Testing the largest local energy for a quadratic-plus-quartic potential in three dimensions

(a) A particle in three dimensions has H = −∇² + V with V = r⁴/4 − r²/4 (ħ²/2m = 1). E₀ is its lowest energy with angular momentum ℓ = 3. Writing ψ = r³Yf(r), with Y a spherical harmonic, makes f a radial function in 9 dimensions, with ∇²f = f″ + 8f′/r and weight r⁸. Let φ > 0 stand for f and have −φ′/φ = W, where W = r/2 − 2r². Prove or refute the claim E₀ ≤ sup Hφ/φ.
(b) As in (a), with V = r⁴/4 − r²/2.
(c) As in (a), with V = r⁴/4 − 4r² and W = −r² − 3r/2.

Bounds are rounded outwards (lower ones down, upper ones up). Gaps and percentages come from the rounded numbers as printed.

(a) The local energy is U = Hφ/φ = V + div W − W², where div W = W′ + 8W/r. Here
  div W = 9/2 − 20r and W² = 4r⁴ − 2r³ + r²/4
  U = −15r⁴/4 + 2r³ − r²/2 − 20r + 9/2
  9/2 − U = 15r⁴/4 − 2r³ + r²/2 + 20r = (15/4)r²(r − 4/15)² + 7r²/30 + 20r ≥ 0
so sup U ≤ 9/2 = 4.5. That would bound E₀ if φ were a trial state, but it is not normalizable.

The other half of Barta's inequality, E₀ ≥ inf U, holds for any other W too, and needs no decay. With W = ar, U = r⁴/4 − (a² + 1/4)r² + 9a, and inf U is largest near a = 1.25. For W = 4r/3,
  div W = 12 and W² = 16r²/9
  U = r⁴/4 − 73r²/36 + 12
  U − 63/8 = r⁴/4 − 73r²/36 + 33/8 = (1/4)(r² − 73/18)² + 17/1296 ≥ 0
so E₀ ≥ 63/8 > 7.87. That exceeds 9/2, so the claim is false.

Upper bound. Take f = χ = r² e^(−r²), so that f′/χ = 2/r − 2r. Averaging over the normalized χ², ⟨rⁿ⁺²⟩/⟨rⁿ⟩ = (n + 13)/4, so ⟨1/r²⟩ = 4/11, ⟨r²⟩ = 13/4 and ⟨r⁴⟩ = 195/16. Then
  kinetic = ⟨4r² − 8 + 4/r²⟩ = 13 − 8 + 16/11 = 71/11
  potential = ⟨r⁴/4 − r²/4⟩ = 195/64 − 13/16 = 143/64
and E₀ ≤ 71/11 + 143/64 = 6117/704 < 8.69.

So 7.87 ≤ E₀ ≤ 8.69, a gap of 9.5% of the height above the bottom of the well (8.63). Numerically (uncertified) E₀ ≈ 8.569. On the same scale the lower bound misses it by 8.1%, and the upper by 1.4%.

(b) Here
  div W = 9/2 − 20r and W² = 4r⁴ − 2r³ + r²/4
  U = −15r⁴/4 + 2r³ − 3r²/4 − 20r + 9/2
  9/2 − U = 15r⁴/4 − 2r³ + 3r²/4 + 20r = (15/4)r²(r − 4/15)² + 29r²/60 + 20r ≥ 0
so sup U ≤ 9/2 = 4.5. That would bound E₀ if φ were a trial state, but it is not normalizable.

With W = ar, U = r⁴/4 − (a² + 1/2)r² + 9a, and inf U is largest near a = 1.18. For W = r,
  div W = 9 and W² = r²
  U = r⁴/4 − 3r²/2 + 9
  U − 27/4 = r⁴/4 − 3r²/2 + 9/4 = (1/4)(r² − 3)² ≥ 0
so E₀ ≥ 27/4 = 6.75. That exceeds 9/2, so the claim is false.

Upper bound. Take f = χ = r e^(−3r²/4), so that f′/χ = 1/r − 3r/2. Averaging over the normalized χ², ⟨rⁿ⁺²⟩/⟨rⁿ⟩ = (n + 11)/3, so ⟨1/r²⟩ = 1/3, ⟨r²⟩ = 11/3 and ⟨r⁴⟩ = 143/9. Then
  kinetic = ⟨9r²/4 − 3 + 1/r²⟩ = 33/4 − 3 + 1/3 = 67/12
  potential = ⟨r⁴/4 − r²/2⟩ = 143/36 − 11/6 = 77/36
and E₀ ≤ 67/12 + 77/36 = 139/18 < 7.723.

So 6.750 ≤ E₀ ≤ 7.723, a gap of 12% of the height above the bottom of the well (7.95). Numerically (uncertified) E₀ ≈ 7.6962. On the same scale the lower bound misses it by 12%, and the upper by 0.34%.

(c) Here
  div W = −10r − 27/2 and W² = r⁴ + 3r³ + 9r²/4
  U = −3r⁴/4 − 3r³ − 25r²/4 − 10r − 27/2
  −27/2 − U = 3r⁴/4 + 3r³ + 25r²/4 + 10r ≥ 0
so sup U ≤ −27/2 = −13.5. That would bound E₀ if φ were a trial state, but it is not normalizable.

With W = ar², U = (1/4 − a²)r⁴ − 4r² + 10ar, and inf U is largest near a = 0.196. For W = r²/5,
  div W = 2r and W² = r⁴/25
  U = 21r⁴/100 − 4r² + 2r
  U + 105/8 = 21r⁴/100 − 4r² + 2r + 105/8 = (r − 3)²(21r²/100 + 63r/50 + 67/100) + (r − 133/50)² + 97/5000 ≥ 0
so E₀ ≥ −105/8 = −13.125. That exceeds −27/2, so the claim is false.

Upper bound. Take f = χ = r^(15/2) e^(−3r²/4), so that f′/χ = 15/(2r) − 3r/2. Averaging over the normalized χ², ⟨rⁿ⁺²⟩/⟨rⁿ⟩ = (n + 24)/3, so ⟨1/r²⟩ = 3/22, ⟨r²⟩ = 8 and ⟨r⁴⟩ = 208/3. Then
  kinetic = ⟨9r²/4 − 45/2 + 225/(4r²)⟩ = 18 − 45/2 + 675/88 = 279/88
  potential = ⟨r⁴/4 − 4r²⟩ = 52/3 − 32 = −44/3
and E₀ ≤ 279/88 − 44/3 = −3035/264 < −11.496.

So −13.125 ≤ E₀ ≤ −11.496, a gap of 37% of the height above the bottom of the well (4.45). Numerically (uncertified) E₀ ≈ −11.5509. On the same scale the lower bound misses it by 35%, and the upper by 1.2%.